A particle in a polyiamond of 35 triangles

·· ·· ▲A ·· ▲B ·· ▲C ·· ··
▼D ▲E ▼F ▲G ▼H ▲I ▼J ▲K ▼L
▲M ▼N ▲O ▼P ▲Q ▼R ▲S ▼T ▲U
▼V ▲W ▼X ▲Y ▼Z ▲a ▼b ▲c ··
·· ▼d ▲e ▼f ▲g ▼h ▲i ·· ··

These equilateral triangles of side 1 are joined along their common edges. Bound the lowest eigenvalue λ₁ of the continuum −∇² with hard walls. How fast do the bounds converge?

Bounds are rounded outwards (lower ones down, upper ones up), and the tabulated levels μ are rounded down. Gaps and errors come from the printed numbers.

The area is 35√3/4, so Faber–Krahn gives λ₁ ≥ 1.198. Along the three lattice directions, chord lengths ℓ are at most (5, 5, 5) in Q; (5, 5, 4) in G, I, P, R and Z; (5, 4, 4) in H, O, S, Y and a. Each chord costs at least π²/ℓ², |∇ψ|² is 2/3 of the three squared derivatives' sum, and no triangle, listed or not, has a smaller Σ1/ℓ² than the first, so λ₁ ≥ (2π²/3)(1/25 + 1/25 + 1/25) ≥ 0.7895.

Crouzeix–Raviart functions are linear on each triangle and match only at edge midpoints. Their lowest level μ obeys μu = 16u − 4s, where s sums u over the other edges of an edge's two triangles. By Collatz–Wielandt, the largest s/u for any positive u on the 42 inner edges bounds μ from below:

edge | u | s | s/u ≤
AF | 28 | 42 + 59 = 101 | 3.608
BH | 35 | 65 + 63 = 128 | 3.658
CJ | 25 | 55 + 37 = 92 | 3.680
DE | 24 | 42 + 45 = 87 | 3.625
EF | 42 | 28 + 24 + 45 + 59 = 156 | 3.715
EN | 45 | 24 + 42 + 35 + 66 = 167 | 3.712
FG | 59 | 28 + 42 + 65 + 83 = 218 | 3.695
GH | 65 | 35 + 59 + 83 + 63 = 240 | 3.693
GP | 83 | 59 + 65 + 87 + 97 = 308 | 3.711
HI | 63 | 35 + 65 + 55 + 79 = 234 | 3.715
IJ | 55 | 25 + 63 + 79 + 37 = 204 | 3.710
IR | 79 | 63 + 55 + 95 + 79 = 292 | 3.697
JK | 37 | 25 + 55 + 20 + 37 = 137 | 3.703
KL | 20 | 37 + 37 = 74 | 3.700
KT | 37 | 37 + 20 + 55 + 25 = 137 | 3.703
MN | 35 | 45 + 17 + 66 = 128 | 3.658
MV | 17 | 35 + 27 = 62 | 3.648
NO | 66 | 45 + 35 + 87 + 76 = 243 | 3.682
OP | 87 | 83 + 66 + 76 + 97 = 322 | 3.702
OX | 76 | 66 + 87 + 55 + 73 = 281 | 3.698
PQ | 97 | 83 + 87 + 95 + 95 = 360 | 3.712
QR | 95 | 79 + 97 + 95 + 79 = 350 | 3.685
QZ | 95 | 97 + 95 + 82 + 78 = 352 | 3.706
RS | 79 | 79 + 95 + 55 + 62 = 291 | 3.684
ST | 55 | 37 + 79 + 62 + 25 = 203 | 3.691
Sb | 62 | 79 + 55 + 61 + 34 = 229 | 3.694
TU | 25 | 37 + 55 = 92 | 3.680
VW | 27 | 17 + 55 + 27 = 99 | 3.667
WX | 55 | 76 + 27 + 27 + 73 = 203 | 3.691
Wd | 27 | 27 + 55 + 15 = 97 | 3.593
XY | 73 | 76 + 55 + 82 + 58 = 271 | 3.713
YZ | 82 | 95 + 73 + 58 + 78 = 304 | 3.708
Yf | 58 | 73 + 82 + 28 + 31 = 214 | 3.690
Za | 78 | 95 + 82 + 61 + 51 = 289 | 3.706
ab | 61 | 62 + 78 + 51 + 34 = 225 | 3.689
ah | 51 | 78 + 61 + 28 + 22 = 189 | 3.706
bc | 34 | 62 + 61 = 123 | 3.618
de | 15 | 27 + 28 = 55 | 3.667
ef | 28 | 58 + 15 + 31 = 104 | 3.715
fg | 31 | 58 + 28 + 28 = 114 | 3.678
gh | 28 | 51 + 31 + 22 = 104 | 3.715
hi | 22 | 51 + 28 = 79 | 3.591

So μ ≥ 16 − 4×26/7 = 8/7, from EF, HI, ef and gh. Liu's bound 1/λ₁ ≤ 1/μ + (0.1893h)² allows for what such functions miss on triangles of side h. With h = 1 it gives λ₁ ≥ 1.097. From above, take a continuous piecewise linear ψ with these values on the lattice with h = 1/2, where dots lie on the wall:

             ·       ·       ·
           ·   ·   ·   ·   ·   ·
 ·   ·   ·   2   ·   3   ·   2   ·   ·   ·
   ·   2   6   8   9   8   6   4   1   ·
     ·   7  12  14  14  12   8   4   ·
   ·   6  12  16  18  16  12   6   2   ·
 ·   4  10  15  18  17  14   8   ·   ·   ·
   ·   6  11  15  16  14   8   3   ·
     ·   6  10  12  11   7   ·   ·   ·
       ·   4   6   6   5   2   ·
         ·   ·   ·   ·   ·   ·   ·

With Σψ² = 5016 and Σψψ′ = 13623 over neighbouring pairs, λ₁ ≤ 32(15048 − 13623)/(15048 + 13623) ≤ 1.591. On finer meshes, the same two methods give:

h | edges | μ | lower | upper | gap/upper | time
1/2 | 189 | 1.3674 | 1.3508 | 1.5806 | 15% | 20 ms
1/4 | 798 | 1.42439 | 1.41986 | 1.50626 | 5.7% | 30 ms
1/8 | 3276 | 1.446874 | 1.44570 | 1.47969 | 2.3% | 80 ms
1/16 | 13272 | 1.45602 | 1.45572 | 1.46954 | 0.94% | 0.8 s (also bounding λ₂ to λ₅)

Given λ₂ ≥ 3.32 from the last mesh, Lehmann–Goerisch with 3325 quartic functions narrows this to 1.462583 ≤ λ₁ ≤ 1.462640.

Against λ₁ ≈ 1.46261, halving h divides the lower bound's error by 2.62, 2.53 and 2.45 in turn, and the upper bound's by 2.70, 2.56 and 2.46. The widest corners are 300°, where ψ grows as r^(3/5), so the factor should tend to 2^(6/5) = 2.30 rather than 4.